Relaxation rate of a facilitated spin chain with a softened constraint

In equilibrium the sites of an infinite chain independently hold 0 or 1, with probabilities 1/3 and 2/3. Site i is redrawn at rate 1 if at least one of the sets {i + 1}, {i − 1, i + 2} and {i + 2, i + 3} holds only 1's, and at rate 1/10 otherwise. Bound the generator's gap Δ.

All bounds are rounded outwards (lower ones down, upper ones up). The percentage width comes from the printed bounds, as does the percentage after “at least”, which is rounded down.

Minus the generator is H = Σhᵢ, where hᵢ = g(1 − average over site i), and the rate g depends on the context, which is written with a dot for that site. Comparison with independent sites gives Δ ≥ 1/10.

On 2 free sites (in parentheses) between fixed ones, the nonzero blocks of H are
0(00,01,10,11)000 (and 3 more with this spectrum): [[4,−2,−2,0], [−1,21,0,−20], [−1,0,3,−2], [0,−10,−1,11]]/30, characteristic polynomial x(10x − 1)(100x² − 120x + 17), eigenvalues 0, 1/10, (6 − √19)/10, (6 + √19)/10
0(00,01,10,11)010 (and 1 more with this spectrum): [[4,−2,−2,0], [−1,21,0,−20], [−1,0,21,−20], [0,−10,−10,20]]/30, characteristic polynomial x(10x − 7)(10x² − 15x + 2), eigenvalues 0, (15 − √145)/20, 7/10, (15 + √145)/20
0(00,01,10,11)011 (and 3 more with this spectrum): [[22,−20,−2,0], [−10,30,0,−20], [−1,0,21,−20], [0,−10,−10,20]]/30, eigenvalues 0, 1/2, 1, 8/5
0(00,01,10,11)110 (and 5 more with this spectrum): [[4,−2,−2,0], [−1,3,0,−2], [−1,0,3,−2], [0,−1,−1,2]]/3, eigenvalues 0, 1 (×2), 2

On 3 free sites, the slowest blocks of H are
0(000,001,010,011,100,101,110,111)000 (and 1 more with this spectrum): [[6,−2,−2,0,−2,0,0,0], [−1,23,0,−20,0,−2,0,0], [−1,0,23,−2,0,0,−20,0], [0,−10,−1,31,0,0,0,−20], [−1,0,0,0,5,−2,−2,0], [0,−1,0,0,−1,22,0,−20], [0,0,−10,0,−1,0,13,−2], [0,0,0,−10,0,−10,−1,21]]/30, characteristic polynomial x(10x − 1)(10x − 11)(100x² − 120x + 17)(500x³ − 1200x² + 685x − 99), eigenvalues 0, 1/10, (6 − √19)/10, 0.225, 0.538, …
1(000,001,010,011,100,101,110,111)000 (and 1 more with this spectrum): [[6,−2,−2,0,−2,0,0,0], [−1,41,0,−20,0,−20,0,0], [−1,0,23,−2,0,0,−20,0], [0,−10,−1,31,0,0,0,−20], [−1,0,0,0,5,−2,−2,0], [0,−10,0,0,−1,31,0,−20], [0,0,−10,0,−1,0,13,−2], [0,0,0,−10,0,−10,−1,21]]/30, characteristic polynomial x(10x − 1)(100x² − 120x + 17)(10000x⁴ − 44000x³ + 64400x² − 35720x + 5303), eigenvalues 0, 1/10, (6 − √19)/10, 0.229, 1.02, …

Upper bounds. A test function Σₓe^(ikx)uₓ gives Δ ≤ f/S, its Dirichlet form over its variance, per site. Below, [w] is 1 where the string w occurs and 0 elsewhere. For u = [000] at k = 0, f sums probability × rate × |change|² over one direction of each move that contributes: 00(1→0)00 2/243 × 1/30 × 9; 00(1→0)010 4/729 × 1/30 × 4; 00(1→0)011 8/729 × 1/3 × 4; 00(1→0)1 4/81 × 1/3 × 1; 10(1→0)00 4/243 × 1/30 × 4; 10(1→0)010 8/729 × 1/30 × 1; 10(1→0)011 16/729 × 1/3 × 1; 1(1→0)00 4/81 × 1/30 × 1. S is the Fourier sum of the covariances at all distances, and both come from unrounded values. The best few distinct bounds from each length of string, with k the best multiple of π/2 or π/3 for each u:
u | mean | covariance at distance 0, 1, … | k | S | f | Δ ≤
[0] | 1/3 | 2/9 | 0 | 2/9 | 79/405 | 79/90
[00] | 1/9 | 8/81, 2/81 | 0 | 4/27 | 2/15 | 9/10
[10] | 2/9 | 14/81, −4/81 | π | 22/81 | 101/405 | 101/110
[000] | 1/27 | 26/729, 8/729, 2/729 | 0 | 46/729 | 167/3645 | 167/230
[100] | 2/27 | 50/729, −4/729, −4/729 | π/2 | 58/729 | 289/3645 | 289/290
[0000] | 1/81 | 80/6561, 26/6561, 8/6561, 2/6561 | 0 | 152/6561 | 554/32805 | 277/380
[00000] | 1/243 | 242/59049, 80/59049, 26/59049, 8/59049, … | 0 | 158/19683 | 0.006175 | 0.770
[000000] | 1/729 | 0.00137, 0.000455, 80/531441, 26/531441, … | 0 | 0.002717 | 0.002241 | 0.825
Optimizing u on 2, 3, 7, 9 sites (2, 4, 64, 256 parameters, 0.5 s) gives Δ ≤ 0.819, 0.661, 0.562, 0.5586 at k = 0.

Lower bounds. Let εₘ be the least nonzero level of m consecutive terms with the worst fixed boundary. Terms more than 3 apart commute, so their products are ≥ 0, and ‖h‖ ≤ 1. Squaring the block and adding its translates, as Knabe did, then gives Δ ≥ (mεₘ − 3²)/(m − 3), which no length below makes positive. More flexibly, a semidefinite program makes Σᵢⱼhᵢhⱼ/(m − |i − j|) − γΣhᵢ/m + Y⊗1 − 1⊗Y ≥ 0 on the block, where Y acts on the excited states of m − 1 terms, within each class of strings that they connect. Over all translates Y cancels and only distant products are missing, so H² ≥ γH and Δ ≥ γ.
m | largest matrix | εₘ ≥ | that boundary | unknowns in Y | γ | seconds
4 | 16 | 1/10 | 0…000 | 448 | 0.416 | 0.2
5 | 32 | 1/10 | 0…000 | 1920 | 0.512 | 2
6 | 64 | 1/10 | 0…000 | 7936 | 0.5504 | 77
7 | 128 | 0.099999 | 0…000 | – | not run | 0.09
8 | 256 | 0.099999 | 0…000 | – | not run | 0.5

What mattered at m = 5. Each version of that inequality is limited by a worst block state (uncertified), whose products at distance 0, 1, … add up to about the best γ, in units of its energy. With Y = 0 it has ≈0, ≈0, ≈0, ≈0, 100% of its energy on successive terms (averaged over degenerate states), whereas Y forces equal shares.
version | % of its energy in the leading contexts | products by distance | γ
Y = 0 | 1·000: 33, 1·001: 33, 0·000: 17, 0·001: 17 | 0.1000, ≈0, ≈0, ≈0, ≈0 | 0.0999
no products beyond distance 3 | 0·000: 77, 0·100: 8, 0·011: 3, 1·000: 3, the rest: 9 | 0.252, 0.019, 0.052, 0.097 | 0.419
full | 0·000: 56, 0·011: 10, 0·100: 9, 0·110: 4, the rest: 21 | 0.407, −0.010, −0.016, 0.058, 0.074 | 0.512

So 0.5504 ≤ Δ ≤ 0.5586, a width of 1.5% of the upper bound. The level ε₈ ≤ 0.100001, with ≈0, ≈0, ≈0, ≈0, ≈0, ≈0, ≈0, 100% of its energy on successive terms (averaged over its degenerate states), lies at least 81% below Δ: the ends put it inside the bulk gap.